Extended Bose–Hubbard model on the zincblende lattice at filling 1/2

Each site of the infinite zincblende lattice (the diamond net, with A and B sites alternating) holds any number of bosons, n = b†b. An A site (1/2 of all) has 4 neighbours, and a B site has 4 neighbours.
H = −Σ_⟨ij⟩ K_ij + 6 Σ_⟨ij⟩ n_i n_j + Σ u_i, with K_ij = b_i†b_j + h.c. and u = 10n(n − 1), to which B sites add 8n.
Bound e, the lowest energy per site at mean density ⟨n⟩ = 1/2.

Bounds and percentage ranges are rounded outwards (lower ends down, upper ends up). Gaps and other percentages come from the printed numbers.

Anderson's bound writes H as a sum of overlapping cluster Hamiltonians h, each at least its lowest level. Single bonds need no chemical potential here. Each h conserves N = Σ n, so small N can be diagonalized (levels at or near the minimum are rounded down, to certified floors). For the tail of large N, h is bounded by a sum of one-site floors, since ±K_ij ≤ n_i + n_j, and n_i n_j ≥ 0.
A bond, from A to B, has h = −K₁₂ + 6n₁n₂ + ¼u₁ + ¼u₂. On |0, 2⟩, |1, 1⟩, |2, 0⟩ it is [9, −√2, 0; −√2, 8, −√2; 0, −√2, 5]. For N = 0…2 the lowest levels are 0, −0.4143, 4.374. For whole n the floor is 2.5n² − 3.5n ≥ n − 2 on A and 2.5n² − 1.5n ≥ n on B, so h ≥ N − 2, which is at least 0 from N = 2 on. So e ≥ 2 × (−0.4143) ≥ −0.829.

For the star of bonds around a B site, let h be u − 0.62n at the centre, plus the mean of u − 0.62n − 4K + 24n n_centre over its 4 neighbours. For N = 0…5 the lowest levels are 0, −0.653, −0.758, −0.7838, −0.7847, 3.824. For whole n the floor is 10n² − 6.62n ≥ 4n − 0.62 on the centre and 2.5n² − 3.655n ≥ 4n − 5.31 on each of 4 tips, so h ≥ 4N − 21.86, which is at least 2.14 from N = 6 on. The stars add up to H with u replaced by u − 0.62n, so e ≥ 0.31 + 1/2 × (−0.7847) ≥ −0.083.

Trial states bound e from above. The best Gutzwiller product of one-site states that was found has n = 1 on A, and n = 0 on B. On-site energy 0, neighbours' interaction 0 and hopping 0 give, allowing 0.001 for rounding errors, e ≤ 0.001. Products of clusters of 2 sites, holding 1/4 of the bonds, give −0.019. Those of 4 sites, holding 3/8 of the bonds, give −0.028.

In the table, a cluster's bonds first have equal weights within a class, each with its share of its ends. Then each u, n, K_ij and n_i n_j gets its own weight. The chemical potential is optimized for every entry. Sectors up to the listed N are certified one by one, on symmetric states, which hold the lowest level by Perron–Frobenius. A double star is a bond and every bond that touches it. Gaps from the reweighted bounds to −0.028 are relative to T = 0.0579, the size of the hopping energy in the cluster product.
clusters | sites | N ≤ | states in the largest sector | e ≥ (equal) | e ≥ (reweighted) | gap | seconds
bonds | 2 | 24 | 25 | −0.829 | −0.829 | 1383% | 0.08
stars | 5, 5 | 14 | 241 | −0.148 | −0.083 | 95% | 1
hexagons | 6 | 8 | 242 | −0.205 | −0.205 | 306% | 0.09
double stars | 8 | 21 | 69472 | −0.138 | −0.083 | 95% | 89

Once averaged over the lattice's symmetries, a state has the same ⟨n⟩, ⟨u⟩ and ⟨K⟩ throughout each class, and reweighting exploits that. The optimum of the equally weighted double stars has these uncertified averages:
part | averages | its best share of the class's u or K
α: 1 B site of degree 4 | ⟨n⟩ = 0.02, ⟨u⟩ = 0.14 | 0.98
β: 1 A site of degree 4 | ⟨n⟩ = 0.98, ⟨u⟩ = 0.01 | 0.26
γ: 3 B sites of degree 1 | ⟨n⟩ = 0.01, ⟨u⟩ = 0.04 | 0.02
δ: 3 A sites of degree 1 | ⟨n⟩ = 0.99, ⟨u⟩ = 0.02 | 0.74
1 bond α–β | ⟨K⟩ = 0.09 | 0.25
3 bonds β–γ | ⟨K⟩ = 0.15 | <0.01
3 bonds α–δ | ⟨K⟩ = 0.15 | 0.75
After reweighting, ⟨u⟩ = 0.06 on B sites, ⟨u⟩ = 0.01 on A sites and ⟨K⟩ = 0.09 on bonds. Leaving the weights of n, of u or of the bonds unoptimized gives −0.083, −0.083 or −0.098. With all weights free, also making equivalent sites agree on every P(n) up to n = 4 adds nothing visible. At the reweighted optimum (−0.083) the 8-site cluster has N = 4. Thus −0.083 ≤ e ≤ −0.028, and the Gutzwiller bound is too high by 50% to 146% of T.

With the hopping scaled by s, using reweighted stars (the Gutzwiller bound stays at 0.001):
s | e ≥
1/4 | −0.005
1/2 | −0.020
3/4 | −0.045
5/4 | −0.135
3/2 | −0.204
2 | −0.420
As e is concave in s, the true hopping energy at s = 1 is at least (−0.204 + 0.028)/0.5 = −0.352 and at most (−0.028 + 0.005)/0.75 < −0.030.